Freezing one spin at a time: a lower bound for a C₁₄H₁₄ dianion with one hexagon in the Hubbard model

The neutral parent is C₁₄H₁₄, with the SMILES C=CC(=C)C(C=C)=Cc1ccccc1. Its 14 carbons, numbered in that order, have one π orbital each, and the 14 bonds are 1–2–3–4, 5–6–7, 8–9–…–14, 3–5, 5–8 and 9–14. The Hamiltonian is H = −Σ tᵢⱼhᵢⱼ + U Σ nᵢ↑nᵢ↓, where hᵢⱼ = Σσ (c†ᵢσ cⱼσ + h.c.) hops along a bond. The hopping tᵢⱼ is 1.1 on 1–2, 3–4, 5–8 and 6–7, 0.9 on 2–3, 3–5, 5–6 and 8–9, and 1 on the other bonds, with U = 3.

We bound E₀, the lowest energy of this finite lattice model with 16 π electrons, from below using only 14×14 matrices.

Bounds are rounded outwards (lower ones down, upper ones up), unless marked “about”. Gaps and percentages come from the printed numbers.

The Hückel levels are ±2.202, ±1.958, ±1.449, ±1.181, ±1, ±0.816 and ±0.486, so 16 free electrons close a shell below a gap of 0.330. Minimizing the one-body part and the interaction separately gives about −11.21. From above, the best determinant found, which breaks spin symmetry with |n↑ − n↓| up to 0.66, gives −3.742 and a matrix-product state of bond dimension 200 gives E₀ ≤ −5.434, a correlation energy of 1.692.

Every multiplet has a state with eight electrons of each spin. Write H = H↑ + H↓, where H↑ has the up spins' one-body terms and half of the interaction. The down electrons don't move in H↑ (a Falicov–Kimball model), so its minimum is found by freezing them on eight atoms, raising those by 1.5, and filling the lowest eight levels. H↓ has the same minimum. There are 3,003 patterns, in 1,839 symmetry classes, and all were bounded in interval arithmetic in 0.2 s. These are the lowest eight and the highest two. A bond is cut if just one of its ends holds a frozen electron.

frozen on | equivalent patterns | bonds cut | moving electrons there | energy ≥
{1, 2, 3, 6, 9, 11, 12, 13} | 1 | 9 | 3.08 | −3.2134
{1, 2, 3, 6, 9, 10, 11, 13} | 2 | 9 | 3.10 | −3.2006
{1, 2, 3, 5, 6, 9, 11, 13} | 1 | 10 | 3.08 | −3.1797
{1, 3, 6, 9, 10, 11, 12, 13} | 2 | 9 | 3.09 | −3.1767
{1, 3, 6, 9, 10, 11, 13, 14} | 1 | 9 | 3.09 | −3.1653
{2, 3, 5, 6, 9, 11, 12, 13} | 1 | 9 | 3.08 | −3.1651
{2, 5, 6, 7, 9, 11, 12, 13} | 1 | 9 | 3.06 | −3.1579
{2, 3, 5, 6, 9, 10, 11, 13} | 2 | 9 | 3.09 | −3.1551
{3, 4, 5, 6, 7, 8, 10, 11} | 2 | 4 | 3.58 | −2.3484
{1, 2, 3, 4, 5, 6, 7, 8} | 1 | 1 | 3.54 | −2.3101

With {1, 2, 3, 6, 9, 11, 12, 13} frozen, the filled levels are −1.696, −1.213, −0.655, −0.502, −0.500, 0.249, 0.330 and 0.773, and the next is 1.930. Before rounding, the filled levels add up to the table's first energy, so E₀ ≥ 2×(−3.2134) = −6.4268. That closes 83% of the distance from −11.21 to the upper bound and leaves 59% of the correlation energy.

Nothing yet makes the frozen and the moving electrons share one density, as the two spins do at Sᶻ = 0 in any multiplet. Adding Σ wᵢ(nᵢ↑ − nᵢ↓) to H↑ and subtracting it from H↓ leaves H unchanged, and keeps the halves mirror images. A moving electron now pays wᵢ and a frozen one −wᵢ. The table gives mean densities per spin and atom for the pattern above, each rounded on its own, and tuned values of w, with w₁ = 0.

equivalent atoms | frozen | moving | trial state | w
1 | 1 | 0.42 | 0.53 | 0
2 | 1 | 0.51 | 0.52 | −0.05
3 | 1 | 0.32 | 0.58 | −0.06
4 | 0 | 0.85 | 0.60 | 0.06
5 | 0 | 0.79 | 0.62 | −0.02
6 | 1 | 0.28 | 0.56 | −0.03
7 | 0 | 0.84 | 0.57 | 0.01
8 | 0 | 0.87 | 0.62 | 0.03
9 | 1 | 0.32 | 0.59 | −0.05
10, 14 | 0 | 0.78 | 0.56 | −0.02
11, 13 | 1 | 0.34 | 0.54 | −0.04
12 | 1 | 0.53 | 0.59 | −0.03

lowest patterns now | bonds cut | filled levels' sum ≥ | Σw over the pattern | energy ≥
{1, 2, 3, 4, 6, 8, 10, 13} | 9 | −3.1269 | −0.11 | −3.0169
{1, 2, 3, 4, 6, 9, 11, 13} | 10 | −3.2204 | −0.21 | −3.0104
{1, 3, 4, 6, 7, 8, 10, 13} | 10 | −3.0588 | −0.05 | −3.0088
{2, 4, 5, 9, 10, 11, 13, 14} | 9 | −3.1883 | −0.18 | −3.0083
{1, 3, 4, 6, 9, 10, 11, 13} | 10 | −3.1863 | −0.18 | −3.0063
{3, 5, 6, 8, 9, 10, 12, 14} | 7 | −3.2061 | −0.2 | −3.0061

So E₀ ≥ 2×(−3.0169) = −6.0338, and the gap shrinks by 40%, to 35% of the correlation energy. For other U and electron numbers N the same steps give:

U | N | a lowest pattern at w = 0 | bonds cut | E₀ ≥ | with tuned w | E₀ ≤ (determinant)
−4 | 16 | {2, 4, 5, 7, 8, 10, 12, 14} | 13 | −40.957 | −40.683 | −38.135
0.5 | 16 | {1, 2, 3, 6, 9, 10, 11, 13} | 9 | −15.163 | −14.999 | −14.901
2 | 16 | {1, 2, 3, 6, 9, 11, 12, 13} | 9 | −9.651 | −9.279 | −8.024
4 | 16 | {1, 2, 3, 6, 9, 11, 12, 13} | 9 | −3.471 | −3.057 | −0.158
8 | 16 | {3, 5, 6, 8, 9, 10, 12, 14} | 7 | 6.559 | 7.104 | 10.519
16 | 16 | {3, 5, 6, 8, 9, 10, 12, 14} | 7 | 23.870 | 24.422 | 27.599
3 | 14 | {2, 4, 5, 7, 9, 11, 13} | 14 | −10.912 | −10.912 | −8.376
3 | 18 | {3, 5, 6, 9, 10, 11, 12, 13, 14} | 5 | −1.293 | −0.682 | 1.459